Handy–Bessis bounds for the asymmetric double well 0.25x⁶ + 0.25x⁵ + 0.5x⁴ − 2x²

A particle on the whole line has H = ½p² + V, with V = 0.25x⁶ + 0.25x⁵ + 0.5x⁴ − 2x² and ħ = m = 1. V has a local minimum of −1.72 at x ≈ −1.22; a local minimum of −1.02 at x ≈ 0.942; a local maximum of 0 at x = 0. Bound the lowest level, E₀.

Bounds, including derived ones, are rounded outwards (lower ones down, upper ones up). Widths come from the printed numbers.

The lowest state has no node, so μₜ = ∫xᵗψ dx are the moments of a positive measure. For a test function h, (H − E)h = R with
  R = −0.5h″ + (0.25x⁶ + 0.25x⁵ + 0.5x⁴ − 2x² − E)h.
At E = E₀, ∫Rψ dx = 0. Taking h = xᵗ gives
  0.25μₜ₊₆ + 0.25μₜ₊₅ + 0.5μₜ₊₄ − 2μₜ₊₂ − Eμₜ − 0.5t(t − 1)μₜ₋₂ = 0
With μ₀ = 1, in terms of E, μ₁, μ₂, μ₃, μ₄ and μ₅,
  μ₆ = 4E + 8μ₂ − 2μ₄ − μ₅
  μ₇ = −4E + 4Eμ₁ − 8μ₂ + 8μ₃ + 2μ₄ − μ₅
  μ₈ = 4 − 4E − 4Eμ₁ − 8μ₂ + 4Eμ₂ − 8μ₃ + 10μ₄ + 3μ₅
  μ₉ = −4 + 12E + 12μ₁ − 4Eμ₁ + 24μ₂ − 4Eμ₂ − 8μ₃ + 4Eμ₃ − 14μ₄ + 7μ₅

Their Hankel matrix must be positive. For instance,
  μ₄μ₆ − μ₅² = 4Eμ₄ + 8μ₂μ₄ − 2μ₄² − μ₄μ₅ − μ₅² ≥ 0
Where that fails, some h has R > 0, which the integral above forbids at E₀. At E = −0.8,
  h = x⁶ − 7x⁴ + 2x³ + 10x² − 7x + 20
  h″ = 30x⁴ − 84x² + 12x + 20
  R = 0.25x¹² + 0.25x¹¹ − 1.25x¹⁰ − 1.25x⁹ − 2.5x⁸ + 1.75x⁷ + 23.05x⁶ − 2.5x⁵ − 30.6x⁴ + 15.6x³ + 10x² − 11.6x + 6
R is positive, with minimum 0.87 at x ≈ −1.16. As h > 0 too, the local energy E + R/h exceeds E, and E₀ > −0.8 (Barta).
At E = −0.1,
  h = x⁸ + x⁷ − 10x⁶ − 5x⁵ + 34x⁴ − 3x³ − 20x² + 37x − 67
  h″ = 56x⁶ + 42x⁵ − 300x⁴ − 100x³ + 408x² − 18x − 40
  R = 0.25x¹⁴ + 0.5x¹³ − 1.75x¹² − 3.25x¹¹ + 0.25x¹⁰ + 3.25x⁹ + 31.35x⁸ + 12.85x⁷ − 114.5x⁶ − 13.75x⁵ + 159.9x⁴ − 24.3x³ − 72x² + 12.7x + 13.3
R is positive, with minimum 0.62 at x ≈ −0.513. Here h changes sign at x ≈ −2.09 and 1.58. Kept only where h < 0, so that hR < 0, the test function is a trial state of energy below E, so E₀ < −0.1.
The table has the best bounds found as more moments are used, each with an exactly checked h. Diagonalization guides the search for E. The interval's width is relative to the first excitation energy, E₁ − E₀ ≈ 0.898.

moments up to | matrix size | E₀ | width | seconds
x⁶ | 4 | ≥ −1.73 | — | 0.02
x⁸ | 5 | ≥ −1.73 | — | 0.02
x¹⁰ | 6 | ≥ −1.41 | — | 0.03
x¹² | 7 | [−0.66, 0.47] | 1.3 | 0.04
x¹⁴ | 8 | [−0.65, −0.19] | 0.51 | 0.04
x¹⁶ | 9 | [−0.52, −0.24] | 0.31 | 0.05
x²⁰ | 11 | [−0.387, −0.341] | 0.051 | 0.08
x²⁴ | 13 | [−0.3586, −0.349] | 0.011 | 0.1
x²⁸ | 15 | [−0.3573, −0.35607] | 0.0014 | 0.2
x³² | 17 | [−0.35667, −0.356503] | 1.9×10⁻⁴ | 0.2
x⁴⁰ | 21 | [−0.3565530, −0.3565495] | 3.9×10⁻⁶ | 0.4

Any positive factor may multiply both the measure and the test function, which changes the recursion. With moments up to x²⁰, and factors scaled to the diagonalized state's size:

factor | E₀ | width
exp(−0.1x²) | [−0.374, −0.338] | 0.040
exp(−0.3x²) | [−0.365, −0.334] | 0.035
exp(−0.8x²) | [−0.368, −0.3526] | 0.017
exp(−0.04x⁴) | [−0.3605, −0.350] | 0.012
exp(−0.1x⁴) | [−0.35683, −0.3559] | 0.0010
exp(−0.3x⁴) | ≤ −0.351 | —

With the factor exp(−0.1x⁴),
  R = −0.5h″ + 0.4x³h′ + (0.17x⁶ + 0.25x⁵ + 0.5x⁴ − 1.4x² − E)h
  0.17μₜ₊₆ + 0.25μₜ₊₅ + 0.5μₜ₊₄ + 0.2(2t − 7)μₜ₊₂ − Eμₜ − 0.5t(t − 1)μₜ₋₂ = 0
At E = −0.37,
  h = x⁸ − 10x⁷ + 40x⁶ + 110x⁵ − 360x⁴ − 136x³ + 598x² − 893x + 1652
  h′ = 8x⁷ − 70x⁶ + 240x⁵ + 550x⁴ − 1440x³ − 408x² + 1196x − 893
  h″ = 56x⁶ − 420x⁵ + 1200x⁴ + 2200x³ − 4320x² − 816x + 1196
  R = 0.17x¹⁴ − 1.45x¹³ + 4.8x¹² + 23.7x¹¹ − 11.9x¹⁰ − 72.12x⁹ − 71.97x⁸ − 8.01x⁷ + 271.39x⁶ + 244.4x⁵ − 266x⁴ − 257.32x³ + 68.46x² + 77.59x + 13.24
R is positive, with minimum 0.51 at x ≈ −0.307. Also h > 0, so E₀ > −0.37.
At E = −0.32,
  h = x⁸ + 3x⁷ − 15x⁶ − 28x⁵ + 96x⁴ + 30x³ − 140x² + 220x − 390
  h′ = 8x⁷ + 21x⁶ − 90x⁵ − 140x⁴ + 384x³ + 90x² − 280x + 220
  h″ = 56x⁶ + 126x⁵ − 450x⁴ − 560x³ + 1152x² + 180x − 280
  R = 0.17x¹⁴ + 0.76x¹³ − 1.3x¹² − 7.01x¹¹ + 3.62x¹⁰ + 19.3x⁹ + 17.02x⁸ + 1.56x⁷ − 94.9x⁶ − 65.46x⁵ + 144.72x⁴ + 69.6x³ − 74.8x² − 19.6x + 15.2
R is positive, with minimum 0.93 at x ≈ 0.534. Here h changes sign at x ≈ −2.27 and 1.84, so E₀ < −0.32.

moments up to | E₀ with this factor | width | seconds
x⁶ | ≥ −1.10 | — | 0.01
x⁸ | [−0.90, 0.23] | 1.3 | 0.02
x¹⁰ | [−0.89, −0.14] | 0.84 | 0.02
x¹² | [−0.397, −0.15] | 0.28 | 0.03
x¹⁴ | [−0.368, −0.330] | 0.042 | 0.05
x¹⁶ | [−0.368, −0.3544] | 0.015 | 0.06
x²⁰ | [−0.35683, −0.3559] | 0.0010 | 0.06
x²⁴ | [−0.356561, −0.356529] | 3.6×10⁻⁵ | 0.09
x²⁸ | [−0.3565530, −0.35655049] | 2.8×10⁻⁶ | 0.1
x³² | [−0.35655092, −0.35655067] | 2.8×10⁻⁷ | 0.2

Perturbation theory about the oscillator 1.28x², whose lowest state is exp(−0.8x²), multiplies that state by 1 + h₁ + h₂ + …, with
  h₁ = (−30000x + 187779x² − 16000x³ − 34200x⁴ − 7680x⁵ − 6400x⁶)/245760
Its partial sums, of the terms as rounded, compare with the best bounds on E₀ as follows.

order | energy term | sum | (sum − nearer bound)/(E₁ − E₀)
0 and 1 | 2943/81920 ≈ 0.036 | 0.036 | 0.44
2 | ≈ −0.251 | −0.215 | 0.16
3 | ≈ 0.253 | 0.038 | 0.44
4 | ≈ −3.857 | −3.819 | −3.9
5 | ≈ 61.160 | 57.341 | 64

Let E* be the lowest level for V = 0.25x⁶ + 0.25x⁵ + 0.25x⁴ − 2x². With test functions exp(−0.1x⁴) h,
  R = −0.5h″ + 0.4x³h′ + (0.17x⁶ + 0.25x⁵ + 0.25x⁴ − 1.4x² − E)h
  0.17μₜ₊₆ + 0.25μₜ₊₅ + 0.25μₜ₊₄ + 0.2(2t − 7)μₜ₊₂ − Eμₜ − 0.5t(t − 1)μₜ₋₂ = 0
  μ₆ = (100E + 140μ₂ − 25μ₄ − 25μ₅)/17
  μ₇ = (−2500E + 1700Eμ₁ − 3500μ₂ + 1700μ₃ + 625μ₄ + 200μ₅)/289
  μ₈ = (28900 + 20000E − 42500Eμ₁ + 28000μ₂ + 28900Eμ₂ − 42500μ₃ + 12340μ₄ + 5625μ₅)/4913
At E = −1,
  h = x⁶ + 2x⁵ − 10x⁴ − 10x³ + 30x² − 10x + 36
  h′ = 6x⁵ + 10x⁴ − 40x³ − 30x² + 60x − 10
  h″ = 30x⁴ + 40x³ − 120x² − 60x + 60
  R = 0.17x¹² + 0.59x¹¹ − 0.95x¹⁰ − 3.7x⁹ + 1.1x⁸ + 4.5x⁷ + 10.12x⁶ + 10.5x⁵ − 34x⁴ − 20x³ + 39.6x² + 20x + 6
R is positive, with minimum 3.1 at x ≈ −1.38. Also h > 0, so E* > −1.
At E = −0.3,
  h = x⁴ − x³ − 4x² + 10x − 4
  h′ = 4x³ − 3x² − 8x + 10
  h″ = 12x² − 6x − 8
  R = 0.17x¹⁰ + 0.08x⁹ − 0.68x⁸ + 0.45x⁷ + 1.02x⁶ + 1.7x⁵ + 1.7x⁴ − 10.3x³ − 1.6x² + 6x + 2.8
R is positive, with minimum 0.75 at x ≈ −0.481. Here h changes sign at x ≈ −2.49 and 0.511, so E* < −0.3.
Moments up to x³² put E* in [−0.78185944, −0.781859352], and E* − E₀ in [−0.425308770, −0.425308432].